Is there a bond in the 15tφ state of BH⁵⁺?

An electron in ℝ³ has H = −½Δ − 5/r_A − 1/r_B in atomic units, with A and B fixed R apart. In ξ = (r_A+r_B)/R and η = (r_B−r_A)/R, the level that becomes 15t in the united atom, 15tφ, has axial angular momentum m = 3, no node in ξ and 11 nodes in η. With its energy E(R), does W = E + 5/R have a well, or dip under its limit at infinite R?

Bounds are rounded outwards (lower ones down, upper ones up), with the well's depth rounded down and distances after "good to" up. The percentage comes from the printed numbers.

The levels 4fφ, 5gφ, … differ only in η nodes and never cross. At large R the first 11 go to A's n = 4 to 14, so 15tφ ends at −1/18 on A, with n = 15 and parabolic numbers n₁ = 0, n₂ = 11. There W ≈ −1/18 + 4/R − 99/(2R²) − 2259/R³ (uncertified), which repels at long range through the charges 1 and 4 of the fragments.

With E = −2p²/R², 2r_Ar_B(H−E) is the sum of X = −∂(ξ²−1)∂ + 9/(ξ²−1) + p²(ξ²−1) − 6Rξ on ξ > 1 and Y = −∂(1−η²)∂ + 9/(1−η²) + p²(1−η²) − 4Rη on |η| < 1. X's lowest eigenvalue α and Y's twelfth β grow with p and cancel at the level, so 15tφ lies above a trial energy exactly when α + β > 0 there. On Laguerre and Legendre series, X and Y are diagonal plus a sum of squares. Dropping the squares beyond a cut gives exact floors under α and β, and zeroing the coefficients beyond it gives ceilings.
An uncertified scan of the curve suggests three distances, and their energies the trial value W = −0.0313, where p² = 2.5R + 0.01565R²:
R = 100, p² ≈ 406.50: α ≥ −505 and β ≥ 507, so α + β ≥ 2.
R = 120, p² ≈ 525.36: α ≤ −605.3 and β ≤ 605.2, so α + β ≤ −0.1.
R = 140, p² ≈ 656.74: α ≥ −706.16 and β ≥ 706.36, so α + β ≥ 0.2.
So W is under −0.0313 at 120 but above it at 100 and 140, and has a minimum between. Shorter cuts at N Laguerre and L Legendre terms show how many that takes:
N | L | W(100) ≥ | W(120) ≤ | W(140) ≥ | well? | time
2 | 24 | −0.056265 | −0.027904 | −0.126198 | undecided | 20 ms
3 | 27 | −0.032865 | −0.031299 | −0.074250 | undecided | 20 ms
3 | 30 | −0.031971 | −0.031306 | −0.049471 | undecided | 20 ms
3 | 33 | −0.031755 | −0.031307 | −0.032961 | undecided | 20 ms
4 | 36 | −0.030692 | −0.031327 | −0.031267 | yes | 20 ms
5 | 36 | −0.030674 | −0.031328 | −0.031255 | yes | 20 ms

Closer triples narrow it. W(108) is at least 1.2×10⁻⁵ under W(106) and 1.1×10⁻⁵ under W(110). W(107.6) is at least 1.2×10⁻⁷ under W(107.4) and 1.4×10⁻⁷ under W(107.8). So a minimum lies within 0.2 of 107.6, where W ≤ −0.031422.

Here are more enclosures along 15tφ. The kinetic energy T, and W's slope, which the virial theorem gives as −(W+T)/R from unrounded values, are uncertified.
R | E | W + 1/18 | T | slope
65 | [−0.0908, −0.0907] | [0.0416, 0.0418] | 0.0844 | −0.0011
86 | [−0.08537, −0.08536] | [0.02832, 0.02834] | 0.0553 | −0.00033
108 | [−0.07772, −0.07771] | [0.02413, 0.02415] | 0.0312 | 2.4×10⁻⁶
143 | [−0.06622, −0.06621] | [0.02430, 0.02432] | 0.0311 | 1.2×10⁻⁶
170 | [−0.06380, −0.06379] | [0.02116, 0.02118] | 0.0523 | −0.00011
270 | [−0.0601, −0.0600] | [0.0139, 0.0141] | 0.0546 | −4.8×10⁻⁵

To cover the gaps between these points, note that the product RE falls as R grows, with slope −T. So a floor under E at R keeps W ≥ −0.03155 inwards as far as (RE + 5)/(−0.03155):
E(143) ≥ −0.06622 gives RW ≥ −4.46946, good to 141.7.
E(141.7) ≥ −0.06654 gives RW ≥ −4.428718, good to 140.4.
E(140.4) ≥ −0.06687 gives RW ≥ −4.388548, good to 139.1.
E(139.1) ≥ −0.06721 gives RW ≥ −4.348911, good to 137.9.
E(137.9) ≥ −0.06752 gives RW ≥ −4.311008, good to 136.7.
E(136.7) ≥ −0.06784 gives RW ≥ −4.273728, good to 135.5.
E(135.5) ≥ −0.06817 gives RW ≥ −4.237035, good to 134.3.
E(134.3) ≥ −0.0685 gives RW ≥ −4.19955, good to 133.2.
E(133.2) ≥ −0.06881 gives RW ≥ −4.165492, good to 132.1.
E(132.1) ≥ −0.06913 gives RW ≥ −4.132073, good to 131.
In all, 60 steps reach 0, the shortest 0.40 long at R = 107. W ≥ −0.03145 takes 132 steps (3.6 s). W ≥ −0.031427 takes 308 steps (6.9 s).

So the least W for R ≤ 143 is in [−0.031427, −0.031422], a gap of 2.9% of the depth 0.000173 that comes next. Leaving the well outwards costs at least 0.000173 hartree, as W(143) ≥ −0.031249. Its bottom is at least 0.024 above −1/18, so this well is only metastable.